Effective mass along ∇z from the ground state's density, in a hexagonal lattice with space group P6cc

In the infinite continuum, H = −∇² + (∇²√ρ)/√ρ has ground state √ρ, where

ρ = 1 − 0.2 C₁ + 0.15 C₂
C₁ = sin 2z
C₂ = [cos(3x − 2y) − cos(3x − y) − cos(2x − 3y) + cos(2x + y) + cos(x − 3y) − cos(x + 2y)] sin z

The coordinates are the phases of the reciprocal basis vectors, in which ∇² = ∂x² + ∂x∂y + ∂y² + 0.5∂z². For small k along ∇z the lowest band is φ|k|². Bound φ = m/m*, which is also a mean-field condensate's superfluid fraction at this density.

Bounds are rounded outwards (lower ones down, upper ones up). Percentages come from the printed numbers.

For periodic u, the state √ρ exp(iκ(z + u)) has energy κ²J, where J = ⟨ρ|∇(z + u)|²⟩ is a mean over the cell. The best u is exact to order κ², so φ = min J/0.5. Subdividing the cell proves 0.32 ≤ ρ ≤ 1.68, so φ ≥ 0.32. By Cauchy–Schwarz, any conserved current also gives a lower bound. A uniform one gives φ ≥ 1/⟨1/ρ⟩ ≥ 0.93, and straight streamlines (Leggett) the mean of each line's harmonic mean, φ ≥ 0.93. At fixed z, ρ averages to 1 − 0.2 sin 2z, so the best u(z) gives the harmonic mean of that, φ ≤ 0.980.

Any u has a residual r = ∇·ρ∇(z + u), and correcting it would lower J by exactly ⟨r (−∇·ρ∇)⁻¹ r⟩. Replacing ρ there by its extremes puts the minimum between J − R/0.32 and J − R/1.68, where R = ⟨r (−∇²)⁻¹ r⟩. These 15 waves are needed, with −∇²f = tf:

wave | t | mean square
f₁ = cos 2z | 2 | 1/2
f₂ = [cos(3x − 2y) − cos(3x − y) − cos(2x − 3y) + cos(2x + y) + cos(x − 3y) − cos(x + 2y)] cos z | 7.5 | 3/2
f₃ = sin 2z | 2 | 1/2
f₄ = [cos x + cos y + cos(x − y)] sin 2z | 3 | 3/4
f₅ = [cos(2x − y) + cos(x − 2y) + cos(x + y)] sin 2z | 5 | 3/4
f₆ = [cos(3x − 2y) − cos(3x − y) − cos(2x − 3y) + cos(2x + y) + cos(x − 3y) − cos(x + 2y)] sin z | 7.5 | 3/2
f₇ = sin 4z | 8 | 1/2
f₈ = [cos(3x − 2y) + cos(3x − y) + cos(2x − 3y) + cos(2x + y) + cos(x − 3y) + cos(x + 2y)] sin 2z | 9 | 3/2
f₉ = [cos(3x − 2y) − cos(3x − y) − cos(2x − 3y) + cos(2x + y) + cos(x − 3y) − cos(x + 2y)] sin 3z | 11.5 | 3/2
f₁₀ = [cos(4x − 2y) + cos(2x − 4y) + cos(2x + 2y)] sin 2z | 14 | 3/4
f₁₁ = [cos 4x + cos 4y + cos(4x − 4y)] sin 2z | 18 | 3/4
f₁₂ = [cos(5x − 4y) + cos(5x − y) + cos(4x − 5y) + cos(4x + y) + cos(x − 5y) + cos(x + 4y)] sin 2z | 23 | 3/2
f₁₃ = [cos 5x + cos 5y + cos(5x − 5y)] sin 2z | 27 | 3/4
f₁₄ = [cos(6x − 3y) + cos(3x − 6y) + cos(3x + 3y)] sin 2z | 29 | 3/4
f₁₅ = [cos(6x − 4y) + cos(6x − 2y) + cos(4x − 6y) + cos(4x + 2y) + cos(2x − 6y) + cos(2x + 4y)] sin 2z | 30 | 3/2

∇z·∇C₁ = f₁ and ∇z·∇C₂ = 0.5 f₂. So u = 0 has r = −0.2 f₁ + 0.075 f₂ and R = 0.2²×(1/2)/2 + 0.075²×(3/2)/7.5 ≈ 0.011125, giving 0.930 ≤ φ ≤ 0.987, which gains nothing from below. Next vary u in f₁ and f₂.

−∇·(C₁∇f₁) = 2 f₇
−∇·(C₂∇f₁) = −(1/2) f₆ + (3/2) f₉
−∇·(C₁∇f₂) = (13/4) f₆ + (17/4) f₉
−∇·(C₂∇f₂) = (3/2) f₃ − (3/4) f₄ − (5/4) f₅ + (9/4) f₈ − (7/2) f₁₀ − (9/2) f₁₁ + (23/4) f₁₂ − (27/4) f₁₃ − (29/4) f₁₄ + (15/4) f₁₅

With coefficients c₁ and c₂, J = 0.5 + 0.2 c₁ − 0.225 c₂ + c₁² + 11.25 c₂². Near its minimum, u = −0.1 f₁ + 0.01 f₂ has J ≈ 0.48888 and
r = −0.00225 f₃ + 0.001125 f₄ + 0.001875 f₅ − 0.001 f₆ − 0.04 f₇ − 0.003375 f₈ + 0.031 f₉ + 0.00525 f₁₀ + 0.00675 f₁₁ − 0.008625 f₁₂ + 0.010125 f₁₃ + 0.010875 f₁₄ − 0.005625 f₁₅.
Then R ≈ 0.000245 (its largest parts being 51% from f₉, 41% from f₇ and 2.0% from f₁₂), so 0.9762 ≤ φ ≤ 0.9775. The best u has the symmetry of ∇z·∇ρ, and all such waves up to a cutoff give:

symmetrized waves in u | J/0.5 ≤ | φ ≥ | φ ≤ | width/(1 − φ) | time
14 with t ≤ 7.5 | 0.9778 | 0.9762 | 0.9775 | 5.7% | 1 ms
33 with t ≤ 13.5 | 0.97728 | 0.97710 | 0.97725 | 0.66% | 1 ms
74 with t ≤ 24 | 0.977241 | 0.977167 | 0.977227 | 0.26% | 1 ms
164 with t ≤ 43 | 0.9772141 | 0.9772091 | 0.9772131 | 0.018% | 3 ms
370 with t ≤ 73.5 | 0.97721216 | 0.97721181 | 0.97721210 | 0.0013% | 7 ms

So 1.02331929 ≤ m*/m ≤ 1.02331961. Second order in ρ − 1 gives 1 − 0.011125/0.5, which is provably too high, by about 2.4% of 1 − φ. Along ∇x, φ lies in [0.9832, 0.9835], so that direction is lighter.

Changing the modulation gives:

ρ | second order | certified φ
1 − 0.1 C₁ + 0.075 C₂ | 0.9944 | [0.9944, 0.9945]
1 + 0.15 C₂ | 0.9978 | [0.9977, 0.9978]
1 − 0.2 C₁ | 0.9800 | [0.9797, 0.9798]